Bounds on ground-state correlations in the Hubbard model with correlated hopping on the chain of corner-sharing tetrahedra at n = 1

Spin-½ electrons move on an infinite one-dimensional lattice with sites A, B and C in each cell. Each cell's bonds, with the far end's cell offset in brackets, are of three types:
  α: A–B, A–C, B–A(1), C–A(1)
  β: B–C
  γ: A–A(1)
Coordination numbers are 6 for A, and 3 for B and C.

  H = Σ_bonds [−t T_ij + κ(X_ij + X_ji)] + Σ_sites U d_i,

with T_ij = Σ_σ (c†_iσ c_jσ + h.c.), n_i = n_i↑ + n_i↓, d_i = n_i↑ n_i↓ and X_ij = Σ_σ (c†_iσ c_jσ + h.c.) n_i,−σ. Here t = 1, κ = 0.4 and U = 8. There is n = 1 electron per site, and e is the ground-state energy per site. What can be proved about ⟨d(A0)⟩ and ⟨S(A0)·S(B0)⟩, with S_i the spin at i, and about other local means, in any ground state averaged over the translations and point symmetries of H? Sites are named by position, so B1 is site B of cell 1.

Bounds and proved ranges are rounded outwards (lower ends down, upper ends up). Percentages and ratios come from the printed numbers.

Averaging also over spin rotations changes none of the means bounded here. The state's expectation values (moments) have the given density, and obey four more kinds of constraint. Minimizing and maximizing a mean over all symmetric moments that do so is a semidefinite program, whose dual certifies the range.

Positivity: ⟨O†O⟩ ≥ 0 for every O on one bond, and for all linear combinations of the following. Operators are taken from windows: those of radius 0 to 2, counted in bonds, around the site B0 hold 1, 4 and 10 sites. The largest supplies c_i; b_i. That of radius 1 supplies S_i; {n_i, n_i²}; c_i c_i; c†_i c_j; c_i c_j; ñ_i c_j; S_i c_j; c†_i c_j c_j; S_i S_j; c†_i c_j c_k. Here a pair i, j is a bond; a triple i, j, k is any three connected sites; ñ_i = n_i − 1; b_iσ = (2n_i,−σ − 1)c_iσ. Adjoints and all spin components are included. Positivity is also imposed for all O on the sites A0 B0 C0 A1. These involve 517 moments and give e ≥ −0.1743.

Energy: a ground state lies below every trial state. Uncorrelated sites, filled at random so as to minimize just the on-site terms, have energy 0. A Hartree–Fock state (local spins up to 0.49, a net spin of 0.17 per site) gives e ≤ −0.1086. Matrix-product states of bond dimension 16, 40 and 100 give e ≤ −0.1418, −0.1429 and −0.1432. So the moments' energy is held below −0.1432.

Stationarity: ⟨[H, O]⟩ = 0 for every number-conserving O. A search among O of low degree gave five independent equations with no new moments, raising the bound to −0.1730.

Stability: the state is a ground state of H − μN for some chemical potential μ, so ⟨O†[H − μN, O]⟩ ≥ 0. This is imposed for linear combinations of one-site operators from the window of radius 1. Since μ is unknown, they have to conserve N. For Hermitian O it is the sum rule ⟨[O, [H, O]]⟩ ≥ 0, and with Y_ij = Σ_σ (c†_iσ c_jσ + h.c.)(n_i,−σ − n_j,−σ)²:
  O = d(A0) gives 1.6⟨X(A0,B0)⟩ − 0.8⟨X(B0,A0)⟩ + 0.8⟨Y(A0,B0)⟩ + 0.4⟨X(A0,A1)⟩ + 0.4⟨Y(A0,A1)⟩ ≥ 0;
  O = n(A0) gives 4⟨T(A0,B0)⟩ − 1.6⟨X(A0,B0)⟩ − 1.6⟨X(B0,A0)⟩ + 2⟨T(A0,A1)⟩ − 1.6⟨X(A0,A1)⟩ ≥ 0.

The table has the proved ranges as constraints are added, and then as some are weakened again.
constraints | ⟨d(A0)⟩ | ⟨S(A0)·S(B0)⟩ | seconds
single bonds and energy | 0.0000 to 0.4647 | −0.750 to 0.246 | 0.1
positivity and energy | 0.0035 to 0.0644 | −0.478 to 0.037 | 8
+ stationarity | 0.0109 to 0.0448 | −0.463 to 0.036 | 8
+ stability | 0.0109 to 0.0448 | −0.463 to 0.036 | 8
all four, with the mean-field ceiling −0.1086 | 0.0070 to 0.0661 | −0.465 to 0.095 | 8
no energy ceiling | 0.0000 to 0.9778 | −0.466 to 0.250 | 6
no energy ceiling and no stability | 0.0000 to 0.9955 | −0.466 to 0.250 | 6
For ⟨d(A0)⟩, stationarity narrows the range by 44%. With no ceiling it is 29 times as wide. For ⟨S(A0)·S(B0)⟩, stationarity narrows the range by 3.1%. With no ceiling it is 1.4 times as wide.

With all constraints, and P_ij = c†_i↑ c†_i↓ c_j↓ c_j↑ + h.c., the proved ranges are these, beside uncertified values.
mean | bonds apart | proved range | best trial state | mean field
⟨n(A0)⟩ | 0 | 0.969 to 1.015 | 1.002 | 0.999
⟨n(B0)⟩ | 0 | 0.992 to 1.016 | 0.999 | 1.001
⟨d(A0)⟩ | 0 | 0.0109 to 0.0448 | 0.0219 | 0.0177
⟨d(B0)⟩ | 0 | 0.007 to 0.028 | 0.012 | 0.010
⟨T(A0,B0)⟩ | 1 | 0.091 to 0.404 | 0.132 | 0.269
⟨T(B0,C0)⟩ | 1 | −0.022 to 0.543 | 0.510 | 0.001
⟨T(A0,A1)⟩ | 1 | −0.064 to 0.620 | 0.360 | 0.005
⟨S(A0)·S(B0)⟩ | 1 | −0.463 to 0.036 | −0.002 | −0.243
⟨S(A0)·S(A1)⟩ | 1 | −0.695 to 0.237 | −0.413 | 0.232
⟨S(B0)·S(C0)⟩ | 1 | −0.728 to 0.244 | −0.723 | 0.241
⟨n(B0) n(C0)⟩ | 1 | 0.971 to 1.032 | 0.981 | 1.001
⟨n(A0) n(B0)⟩ | 1 | 0.968 to 1.004 | 0.997 | 0.990
⟨n(A0) n(A1)⟩ | 1 | 0.923 to 1.038 | 0.993 | 0.997
⟨P(A0,B0)⟩ | 1 | −0.003 to 0.018 | 0.004 | 0.009
⟨P(A0,A1)⟩ | 1 | −0.024 to 0.044 | 0.012 | −0.0001
⟨P(B0,C0)⟩ | 1 | −0.011 to 0.025 | 0.017 | −0.0002

The sign of the spin correlation is left open for ⟨S(A0)·S(B0)⟩, ⟨S(A0)·S(A1)⟩ and ⟨S(B0)·S(C0)⟩. The ranges exclude none of the mean-field values. The energy itself is known to 21% of the 0.1432 gained over the uncorrelated sites: −0.1730 ≤ e ≤ −0.1432.